Thermal correlation of the spin-½ XYZ model on the two-leg ladder at T = 16

The infinite two-leg ladder has sites A and B in each cell (x). The bonds are A–A(1), A–B, B–B(1) and their translates, where a bare letter means cell 0. Each site has Pauli matrices X, Y, Z, and H is the sum of −XᵢXⱼ + 2 YᵢYⱼ − 3 ZᵢZⱼ over bonds. Bound ⟨Z₁Z₂⟩, where spin 1 is on A and spin 2 is on A(1), in any equilibrium state at temperature T = 16 that has all of H's symmetries.

Bounds are rounded outwards (lower ones down, upper ones up), unless marked "about". Gaps come from the printed numbers.

In equilibrium no local operator a can lower the free energy, which gives the energy–entropy balance ⟨a†[H,a]⟩/T ≥ ⟨a†a⟩ ln(⟨a†a⟩/⟨aa†⟩). The right side is convex, and so at least its tangent (1 + t)⟨a†a⟩ − c⟨aa†⟩ whenever c ≥ eᵗ.

Number the nearby sites 3 = A(−1), 4 = B, 5 = A(2), 6 = B(1). Then [H, X₁] = −4iZ₁Y₂ − 4iZ₁Y₃ − 6iY₁Z₂ − 6iY₁Z₃ − 4iZ₁Y₄ − 6iY₁Z₄ and [H, Z₁] = 2iY₁X₂ + 2iY₁X₃ + 4iX₁Y₂ + 4iX₁Y₃ + 2iY₁X₄ + 4iX₁Y₄, and so on. Symmetry, with complex conjugation, reduces the averages needed below to m₁ = ⟨Z₁Z₂⟩, m₂ = ⟨X₁X₂⟩, m₃ = ⟨Y₁Y₂⟩, m₄ = ⟨Y₁Y₄⟩, m₅ = ⟨Z₁Z₄⟩, m₆ = ⟨Y₂Y₃⟩, m₇ = ⟨Y₂Y₄⟩, m₈ = ⟨Z₂Z₃⟩, m₉ = ⟨Z₂Z₄⟩, m₁₀ = ⟨X₁X₄⟩, m₁₁ = ⟨X₂X₃⟩ and m₁₂ = ⟨X₂X₄⟩. Each inequality is scaled to whole numbers.

For a lower bound:
a = −iY₂ + X₁Z₂ + iY₁ − Z₁X₂ has ⟨a†a⟩ = 4 − 4m₁ − 4m₂ − 4m₃, ⟨aa†⟩ = 4 + 4m₁ + 4m₂ − 4m₃ and ⟨a†[H,a]⟩ = −32 + 56m₁ + 40m₂ + 16m₃ − 16m₄ + 24m₅ + 16m₆ + 16m₇ − 24m₈ − 24m₉ + 8m₁₀ − 8m₁₁ − 8m₁₂, and with t = 1/4, c = 9/7 gives −26 + 191m₁ + 177m₂ + 12m₃ − 14m₄ + 21m₅ + 14m₆ + 14m₇ − 21m₈ − 21m₉ + 7m₁₀ − 7m₁₁ − 7m₁₂ ≥ 0.
a = −iY₂ − X₁Z₂ − iY₁ − Z₁X₂ has ⟨a†a⟩ = 4 − 4m₁ + 4m₂ + 4m₃, ⟨aa†⟩ = 4 + 4m₁ − 4m₂ + 4m₃ and ⟨a†[H,a]⟩ = −16 + 40m₁ − 8m₂ − 32m₃ − 16m₄ + 24m₅ − 16m₆ − 16m₇ − 24m₈ − 24m₉ + 8m₁₀ + 8m₁₁ + 8m₁₂, and with t = 1/2, c = 5/3 gives −2 + 91m₁ − 79m₂ − 8m₃ − 6m₄ + 9m₅ − 6m₆ − 6m₇ − 9m₈ − 9m₉ + 3m₁₀ + 3m₁₁ + 3m₁₂ ≥ 0.
The positive operator (1 + Z₂Z₄)(1 − Z₁Z₄) gives 1 − m₁ − m₅ + m₉ ≥ 0.
The positive operator (1 + Z₂Z₃)(1 + Z₁Z₃) gives 1 + 2m₁ + m₈ ≥ 0.
Added with weights 4, 9, 157, 157, these make 192 + 1740m₁ − 3m₂ − 24m₃ − 110m₄ + 8m₅ + 2m₆ + 2m₇ − 8m₈ − 8m₉ + 55m₁₀ − m₁₁ − m₁₂ ≥ 0. As no m exceeds 1 in size, m₁ ≥ −69/290, about −0.238.

For an upper bound:
a = X₂ + X₁ − iY₁Z₂ − iZ₁Y₂ has ⟨a†a⟩ = 4 + 4m₁ + 4m₂ − 4m₃, ⟨aa†⟩ = 4 − 4m₁ + 4m₂ + 4m₃ and ⟨a†[H,a]⟩ = 40 + 64m₁ + 48m₂ − 56m₃ − 16m₄ + 24m₅ + 16m₆ + 16m₇ + 24m₈ + 24m₉ + 8m₁₀ + 8m₁₁ + 8m₁₂, and with t = 3/2, c = 9/2 gives 21 − 48m₁ + 22m₂ + 49m₃ − 2m₄ + 3m₅ + 2m₆ + 2m₇ + 3m₈ + 3m₉ + m₁₀ + m₁₁ + m₁₂ ≥ 0.
a = −iY₂ + X₁Z₂ − iY₁ + Z₁X₂ has ⟨a†a⟩ = 4 + 4m₁ − 4m₂ + 4m₃, ⟨aa†⟩ = 4 − 4m₁ + 4m₂ + 4m₃ and ⟨a†[H,a]⟩ = 16 + 40m₁ − 8m₂ − 16m₄ + 24m₅ − 16m₆ − 16m₇ + 24m₈ + 24m₉ + 8m₁₀ − 8m₁₁ − 8m₁₂, and with t = 3/2, c = 9/2 gives 18 − 51m₁ + 55m₂ + 16m₃ − 2m₄ + 3m₅ − 2m₆ − 2m₇ + 3m₈ + 3m₉ + m₁₀ − m₁₁ − m₁₂ ≥ 0.
a = −iY₂ − X₁Z₂ + iY₁ + Z₁X₂ has ⟨a†a⟩ = 4 + 4m₁ + 4m₂ − 4m₃, ⟨aa†⟩ = 4 − 4m₁ − 4m₂ − 4m₃ and ⟨a†[H,a]⟩ = 32 + 56m₁ + 40m₂ − 48m₃ − 16m₄ + 24m₅ + 16m₆ + 16m₇ + 24m₈ + 24m₉ + 8m₁₀ + 8m₁₁ + 8m₁₂, and with t = 3/2, c = 9/2 gives 20 − 49m₁ − 51m₂ − 22m₃ − 2m₄ + 3m₅ + 2m₆ + 2m₇ + 3m₈ + 3m₉ + m₁₀ + m₁₁ + m₁₂ ≥ 0.
The positive operator (1 − Z₂Z₄)(1 − Z₁Z₄) gives 1 + m₁ − m₅ − m₉ ≥ 0.
Added with weights 4, 20, 23, 138, these make 1042 − 2201m₁ + 15m₂ + 10m₃ − 94m₄ + 3m₅ + 14m₆ + 14m₇ + 141m₈ + 3m₉ + 47m₁₀ + 7m₁₁ + 7m₁₂ ≥ 0. As no m exceeds 1 in size, m₁ ≤ 1397/2201, about 0.635.

Imposing this for every a on k connected sites, at 12 equally spaced t up to ±1.1, with stationarity and positive density matrices on k + 1 sites, is a semidefinite program. Gaps are relative to a 14-site cluster's uncertified 0.19.
k | shapes of k sites | unknown averages | m₁ ≥ | m₁ ≤ | gap | time
1 | 1 | 6 | −0.779 | 1.000 | 936% | 0.3 s
2 | 2 | 12 | 0.019 | 0.450 | 227% | 0.3 s
3 | 2 | 96 | 0.089 | 0.335 | 129% | 3 s

At k = 3, the range is [−1.000, 1.000] without the balance inequalities, [0.073, 0.954] with only the negative t, [0.081, 0.336] with only the positive t, and [0.087, 0.346] with four t up to ±0.9. Leaving out stationarity gives [0.089, 0.337]. At other temperatures, with the t spaced to suit, it is [0.041, 0.055] at T = 64, [0.069, 0.129] at T = 32, [0.049, 0.735] at T = 8 and [−0.018, 0.956] at T = 4.